Bounds on LiHe₂H⁶⁺ (60° rhombus, R = 1.25 bohr) carried over from other molecules

Two electrons move in the continuum around fixed nuclei: He(1), Li, He(2) and H go round a rhombus of side R, whose angle at He(1) is 60°, where R = 1.25. In atomic units Ĥ = h₁ + h₂ + 1/r₁₂, with h = −∇²/2 − 2/r_He(1) − 3/r_Li − 2/r_He(2) − 1/r_H. Energies omit the nuclear repulsion, 2·2/1.25 + 3/1.25 + 2·6/1.25 + 4/2.165 ≈ 17.048. The point group is C2v, with He(1) at (0, 1.08, −0.16), Li at (0, 0, 0.47), He(2) at (0, −1.08, −0.16) and H at (0, 0, −0.78). How well do certified results for other charges and sizes bound the energy E of its lowest singlet and triplet, with no new integral?

Bounds are rounded outwards (lower ones down, upper ones up), with L/κ and its weighted sum rounded down and the cost of missing charge up. Percentages come from the printed numbers.

Let another molecule have the certified lower bound L, and fit on some of these centres when enlarged κ times. Scaling gives κT − ΣZ/r + 1/r₁₂ ≥ L/κ with its charges Z, where T is the kinetic energy. Averaging over equivalent placings shares those charges out. From a library of solved molecules of comparable charge and size, a linear program picks some, with weights w that use no more repulsion than Ĥ has (Σw ≤ 1), and leave a share t = 1 − Σwκ ≥ 0 of T. If charges totalling z are missing once w is rounded down, they and tT are bounded like a hydrogenic atom, which costs z²/t for singlets and 5z²/(8t) for triplets. Then E is at least Σ wL/κ less that cost. Each row names a molecule, its charges and the centres that it is put on, and κ is the first two centres' distance here over that in the molecule (rounded up if irrational).

singlets of diatomics | L | κ | Z at He(1) | Z at Li | Z at H | L/κ | w
Li₂⁴⁺ (3, 3) on He(1), He(2) | −10.670 | 2.165064/3 ≈ 0.72169 | 3 | 0 | 0 | −14.785 | 0.267
B₂⁸⁺ (5, 5) on He(1), Li | −34.558 | 1.25/1 = 1.25 | 2.5 | 5 | 0 | −27.647 | 0.4
B₂⁸⁺ (5, 5) on Li, H | −34.558 | 1.25/1 = 1.25 | 0 | 5 | 5 | −27.647 | 0.2
C₂¹⁰⁺ (6, 6) on He(1), He(2) | −44.857 | 2.165064/1.25 ≈ 1.73206 | 6 | 0 | 0 | −25.899 | 0.032
weighted sum |  | 0.99811715 | 1.993 | 3 | 1 | −21.3646 | 0.899

With z = 2·0.007 and t = 0.00188285, E ≥ −21.3646 − 0.1041 = −21.4687.

singlets of up to three centres | L | κ | Z at He(1) | Z at Li | Z at H | L/κ | w
He₃⁴⁺ (2, 2, 2) on He(1), Li, He(2) | −7.411 | 1.25/2 = 0.625 | 2 | 2 | 0 | −11.858 | 0.458
Li₃⁷⁺ (3, 3, 3) on He(1), Li, He(2) | −16.065 | 1.25/1.5 = 5/6 | 3 | 3 | 0 | −19.278 | 0.083
Be₃¹⁰⁺ (4, 4, 4) on He(1), Li, He(2) | −35.433 | 1.25/0.8 = 1.5625 | 4 | 4 | 0 | −22.678 | 0.15
BeLiH⁶⁺ (4, 3, 1) on Li, H, He(1) | −22.300 | 1.25/1 = 1.25 | 0.5 | 4 | 3 | −17.840 | 0.23
Be₂Li⁹⁺ (4, 4, 3) on Li, H, He(1) | −34.917 | 1.25/0.8 = 1.5625 | 1.5 | 4 | 4 | −22.347 | 0.076
weighted sum |  | 4781/4800 | 1.994 | 2.989 | 0.994 | −16.2344 | 0.997

With z = 2·0.006 + 0.011 + 0.006 and t = 19/4800, E ≥ −16.2344 − 0.2125 = −16.4469.

singlets of up to four centres | L | κ | Z at He(1) | Z at Li | Z at H | L/κ | w
Li₃⁷⁺ (3, 3, 3) on He(1), Li, He(2) | −16.065 | 1.25/1.5 = 5/6 | 3 | 3 | 0 | −19.278 | 3/22
Be₃¹⁰⁺ (4, 4, 4) on He(1), Li, He(2) | −35.433 | 1.25/0.8 = 1.5625 | 4 | 4 | 0 | −22.678 | 4/33
LiHeH₂⁵⁺ (1, 3, 1, 2) on He(1), Li, He(2), H | −14.098 | 1.25/1.25 = 1 | 1 | 3 | 2 | −14.098 | 3/22
He₄⁶⁺ (2, 2, 2, 2) on He(1), Li, He(2), H | −10.002 | 1.25/2 = 0.625 | 2 | 2 | 2 | −16.004 | 4/33
LiHeH₂⁵⁺ (2, 3, 1, 1) on He(1), Li, He(2), H | −13.981 | 1.25/1.25 = 1 | 1.5 | 3 | 1 | −13.981 | 16/33
weighted sum |  | 1 | 2 | 3 | 1 | −16.0187 | 1

No charge is missing, so E ≥ −16.0187. From above, the library's best singlet trial function for this shape, that of LiHeH₂⁵⁺ (2, 3, 1, 1) on He(1), Li, He(2), H, with κ = 1, has T ≤ 6.944, 1/r₁₂ ≤ 1.454 and Σ1/r ≥ 1.953 at He(1), 5.034 at Li, 1.579 at He(2) and 1.786 at H, so E ≤ 6.944 + (1.454 − 2·1.953 − 3·5.034 − 2·1.579 − 1.786) ≤ −15.554.

triplets of diatomics | L | κ | Z at He(1) | Z at Li | Z at H | L/κ | w
Li₂⁴⁺ (3, 3) on He(1), Li | −11.508 | 1.25/2 = 0.625 | 1.5 | 3 | 0 | −18.413 | 0.048
Li₂⁴⁺ (3, 3) on He(1), He(2) | −10.670 | 2.165064/3 ≈ 0.72169 | 3 | 0 | 0 | −14.785 | 0.354
BeLi⁵⁺ (4, 3) on Li, He(1) | −17.246 | 1.25/1.25 = 1 | 1.5 | 4 | 0 | −17.246 | 0.128
B₂⁸⁺ (5, 5) on He(1), Li | −34.001 | 1.25/1 = 1.25 | 2.5 | 5 | 0 | −27.201 | 0.267
B₂⁸⁺ (5, 5) on Li, H | −34.001 | 1.25/1 = 1.25 | 0 | 5 | 5 | −27.201 | 0.2
weighted sum |  | 0.99722826 | 1.9935 | 2.991 | 1 | −21.0281 | 0.997

With z = 2·0.0065 + 0.009 and t = 0.00277174, E ≥ −21.0281 − 0.1092 = −21.1373.

triplets of up to three centres | L | κ | Z at He(1) | Z at Li | Z at H | L/κ | w
He₃⁴⁺ (2, 2, 2) on He(1), Li, He(2) | −7.241 | 1.25/2 = 0.625 | 2 | 2 | 0 | −11.586 | 0.41
BeHe₂⁶⁺ (2, 4, 2) on He(1), Li, He(2) | −17.874 | 1.25/1 = 1.25 | 2 | 4 | 0 | −14.300 | 0.25
Li₃⁷⁺ (3, 3, 3) on He(1), Li, He(2) | −15.716 | 1.25/1.5 = 5/6 | 3 | 3 | 0 | −18.860 | 0.06
He₃⁴⁺ (2, 2, 2) on He(1), Li, H | −7.643 | 1.25/2 = 0.625 | 1 | 2 | 2 | −12.229 | 0.06
Be₃¹⁰⁺ (4, 4, 4) on He(1), Li, H | −35.182 | 1.25/0.8 = 1.5625 | 2 | 4 | 4 | −22.517 | 0.22
weighted sum |  | 1 | 2 | 3 | 1 | −15.1444 | 1

No charge is missing, so E ≥ −15.1444.

triplets of up to four centres | L | κ | Z at He(1) | Z at Li | Z at H | L/κ | w
BeHe₂⁶⁺ (2, 4, 2) on He(1), Li, He(2) | −17.874 | 1.25/1 = 1.25 | 2 | 4 | 0 | −14.300 | 0.5
He₄⁶⁺ (2, 2, 2, 2) on He(1), Li, He(2), H | −12.823 | 1.25/1.25 = 1 | 2 | 2 | 2 | −12.823 | 1/6
He₄⁶⁺ (2, 2, 2, 2) on He(1), Li, He(2), H | −9.590 | 1.25/2 = 0.625 | 2 | 2 | 2 | −15.344 | 1/3
weighted sum |  | 1 | 2 | 3 | 1 | −14.4019 | 1

No charge is missing, so E ≥ −14.4019. From above, the library's best triplet trial function for this shape, that of LiHeH₂⁵⁺ (2, 3, 1, 1) on He(1), Li, He(2), H, with κ = 1, has T ≤ 7.467, 1/r₁₂ ≤ 0.784 and Σ1/r ≥ 2.900 at He(1), 3.912 at Li, 1.344 at He(2) and 1.755 at H, so E ≤ 7.467 + (0.784 − 2·2.900 − 3·3.912 − 2·1.344 − 1.755) ≤ −13.728.

Solving this system directly shows the losses. In brackets is each bound's distance from the direct upper bound, relative to the ionization energy (the ion's ground energy, from a separate trial function, less this level's upper bound: −8.624 + 15.643 = 7.019 for ¹A₁, −8.624 + 13.853 = 5.229 for ³B₂):

spin | direct enclosure | direct, without electron repulsion | carried lower bounds | carried upper bound
singlet | [−15.6436059, −15.6435537] | −17.252 (23%) | −21.4687 (83%), −16.4469 (11%), −16.0187 (5.3%) | −15.554 (1.3%)
triplet | [−13.8535873, −13.8535083] | −14.652 (15%) | −21.1373 (139%), −15.1444 (25%), −14.4019 (10%) | −13.728 (2.4%)

The carried bounds alone put the triplet at least 1.1521 above the singlet.